Sums of squares for a spin-½ chain with XZ, YY and X terms

Each site n ∈ ℤ has a spin ½, with Pauli matrices Xₙ, Yₙ, Zₙ, and

H = Σₙ [XₙZₙ₊₁ − YₙYₙ₊₁ + 0.5 Xₙ].

Bound the ground-state energy per site, e, by writing H as a constant plus squares.

Bounds are rounded outwards (lower ones down, upper ones up), but values after ≈ are rounded to the nearest. Gaps come from the printed numbers.

Term by term, e ≥ −2.5. Anticommuting terms do better: (X₁Z₂ − Y₂Y₃ + 0.5X₂)² = 2.25, so e ≥ −1.5.

A square A†A has a nonnegative mean, and a Pauli string's lies in [−1, 1]. Write ≃ for equality once summed over translates.
A = 3 + X₂ + 2X₁Z₂ − 2Y₂Y₃ has A†A = 18 + 6X₂ + 12X₁Z₂ − 12Y₂Y₃ ≃ 18 + 6X₁ + 12X₁Z₂ − 12Y₁Y₂.
The summand of H is then ≃ (1/12) A†A − 3/2, so e ≥ −3/2 ≈ −1.5000. That does no better than the anticommuting sets.

Matrix-product states of bond dimension χ give e ≤ −1.365 (χ = 2), −1.3790 (χ = 4) and −1.3792 (χ = 8 to 32). The best product state found has −1.0833, which puts the correlation energy at about 0.2959. Gaps to −1.3792 below are fractions of that.

A semidefinite program finds the best squares built from all strings, of limited length, in a window of sites, with leftover terms of H bounded by their size:

most factors | most sites spanned | window | strings | e ≥ | gap | time
1 | 1 | 4 | 13 | −2.00001 | 210% | 0.02 s
1 | 1 | 12 | 37 | −2.00001 | 210% | 0.03 s
2 | 2 | 4 | 40 | −1.453 | 25% | 0.03 s
2 | 2 | 10 | 112 | −1.393 | 4.7% | 0.4 s
2 | 3 | 6 | 100 | −1.400 | 7.0% | 0.2 s
3 | 3 | 4 | 112 | −1.453 | 25% | 0.2 s
3 | 3 | 6 | 208 | −1.397 | 6.0% | 3 s
2 | 3 | 10 | 184 | −1.3865 | 2.5% | 3 s

So −1.3865 ≤ e ≤ −1.3792. The lower bound comes from the row (2, 3, 10), by a separate certificate that is not printed. The row (2, 2, 10) falls from −1.393 to −1.419 when the squares may not use Zₙ anywhere, −1.414 without Yₙ, −1.408 without Xₙ, −1.406 without YₙZₙ₊₁, −1.404 without XₙYₙ₊₁, −1.396 without ZₙYₙ₊₁, −1.396 without YₙXₙ₊₁ and −1.395 without the identity. Other strings, which it uses no more than these, were not tested.

uncertified mean | best row's optimum | trial state
XₙZₙ₊₁ | −0.537 | −0.550
YₙYₙ₊₁ | 0.631 | 0.594
Xₙ | −0.436 | −0.469